Magnetization steps of spins 1/2 on a trivalent cage of 4 triangles, 3 pentagons and 3 heptagons

All 16 sites have spin s = 1/2. H = Σ J Sᵢ·Sⱼ over 24 bonds:
J = 1 on the path 1–2–…–16, 1–3, 1–6, 2–11, 4–14, 5–16, 7–9, 8–16, 10–12, 13–15
Bound the lowest energy E(S) of each total spin. With M the total Sᶻ, which M are provably the ground state's in H − hM?

Bounds on E(S) are rounded outwards (lower ones down, upper ones up), and the largest ε is rounded up. Gaps come from the printed bounds.

The polarized state has E(8) = 24×0.25 = 6. A magnon Σ uᵢS⁻ᵢ lowers this by ε if εuᵢ = Σⱼ J sⱼ(uᵢ − uⱼ). Here Σⱼ J sⱼ is 1.5 on every site, which leads to ε(ε − 1)(ε − 2)²(ε − 5/2)²(ε² − 3ε + 1)(ε⁴ − (11/2)ε³ + (41/4)ε² − (59/8)ε + 25/16)² = 0. The largest ε is the top root of ε² − 3ε + 1, just under 2.6181. Magnons are bosons whose hard cores and SᶻSᶻ repulsion (J > 0) only raise the energy, so E(8 − k) ≥ 6 − 2.6181k, and ε is the saturation field.

For S = 3, split H − (5/2)M into solvable pieces, whose minima add up to a lower bound. S(A) sums the spins on the sites A, and a ⊗ b → c gives the sizes of two spins and of their sum. M′ is a piece's own M:
  (5/6) S₁·S₆ − (5/6)M′ is least at 1/2 ⊗ 1/2 → 0: (5/6)×(−3/4) − (5/6)×0 = −5/8; likewise S₃·S₄, S₄·S₁₄, S₆·S₇, S₈·S₁₆ and S₁₅·S₁₆
  S₂·S₁₁ − M′ is least at 1/2 ⊗ 1/2 → 0: −3/4 − 1×0 = −3/4; likewise S₉·S₁₀ and S₁₂·S₁₃
  (1/2) S₄·S₅ − (1/2)M′ is least at 1/2 ⊗ 1/2 → 0: (1/2)×(−3/4) − (1/2)×0 = −3/8; likewise S₅·S₆ and S₅·S₁₆
  (1/9) S₄·S(3,5) − (1/6)M′ is least at 1/2 ⊗ 1 → 1/2: (1/9)×(−1) − (1/6)×(1/2) = −7/36; likewise S₄·S(5,14), S₆·S(1,5), S₆·S(5,7), S₁₆·S(5,8) and S₁₆·S(5,15)
  (1/18) S₄·S(3,5,14) is least at 1/2 ⊗ 3/2 → 1: (1/18)×(−5/4) = −5/72; likewise S₆·S(1,5,7) and S₁₆·S(5,8,15)
  (2/9) S₅·S(4,6,16) is least at 1/2 ⊗ 3/2 → 1: (2/9)×(−5/4) = −5/18
  (1/2) S(1,2,3)² − (3/2)M′ is least at spin 1/2: (1/2)×(3/4) − (3/2)×(1/2) = −3/8; likewise S(7,8,9)² and S(13,14,15)²
  (1/2) S(10,11,12)² − (3/2)M′ is least at spin 1/2: (1/2)×(3/4) − (3/2)×(1/2) = −3/8
Bonds in several pieces get their full J: 5/6 + 1/9 + 1/18 = 1 on 1–6; 1/2 + 2/9 + 2×1/9 + 1/18 = 1 on 4–5 (and bonds equivalent by symmetry). The pieces' fields total 3/2 + 5/6 + 1/6 = 5/2 on 1, 3, 7, 8, 14, 15; 3/2 + 1 = 5/2 on 2, 9…13; 2×5/6 + 1/2 + 2×1/6 = 5/2 on 4, 6, 16; 3×1/2 + 6×1/6 = 5/2 on 5. Subtract the squares' s(s+1) terms, 9/2. The sum is −6×5/8 − 3×3/4 − 3×3/8 − 6×7/36 − 3×5/72 − 5/18 − 3×3/8 − 3/8 − 9/2 = −133/9, so at M = S, E(S) ≥ −133/9 + (5/2)S.

A moment bound minimizes ⟨H⟩ requiring only ⟨O†O⟩ ≥ 0 for spin polynomials O of a given degree, and that S² acts as S(S+1) in the moments used. From degree 2 it also uses two facts about a sector's lowest state: ⟨[H, Sᵢ·Sⱼ×Sₖ]⟩ = 0, and ⟨[O, [H, O]]⟩ ≥ 0 for O = Σ c Sᵢ·Sⱼ. At S = 3 the sizes are 26 (<0.1 s) and 978 (2 s) moments. Certified bounds on E(S), with the pieces retuned for each S:
S | multiplets | magnons ≥ | pieces ≥ | degree 1 ≥ | degree 2 ≥ | trial ≤
7 | 15 | 3.381 | 3.187 | −3.500 | 3.297 | 3.382
6 | 104 | 0.763 | 0.400 | −5.705 | 0.622 | 0.995
5 | 440 | −1.855 | −2.278 | −7.595 | −1.818 | −1.310
4 | 1260 | −4.473 | −4.778 | −9.170 | −3.945 | −3.393
3 | 2548 | −7.091 | −7.278 | −10.430 | −5.606 | −5.128
2 | 3640 | −9.709 | −9.000 | −11.375 | −6.756 | −6.479
1 | 3432 | −12.327 | −9.000 | −11.995 | −7.362 | −7.074
0 | 1430 | −14.945 | −9.000 | −12.193 | −7.493 | −7.125

Relative to the spectrum's width, about 6 + 7.125 = 13.125, the worst gaps to the trial energies are 60% for magnons (at S = 0), 19% for pieces (at S = 2), 52% for degree 1 (at S = 7) and 4.2% for degree 2 (at S = 4).

M = S is lowest wherever its trial energy − hS is below the lower bound − hS′ of every other spin S′. That proves no step below saturation.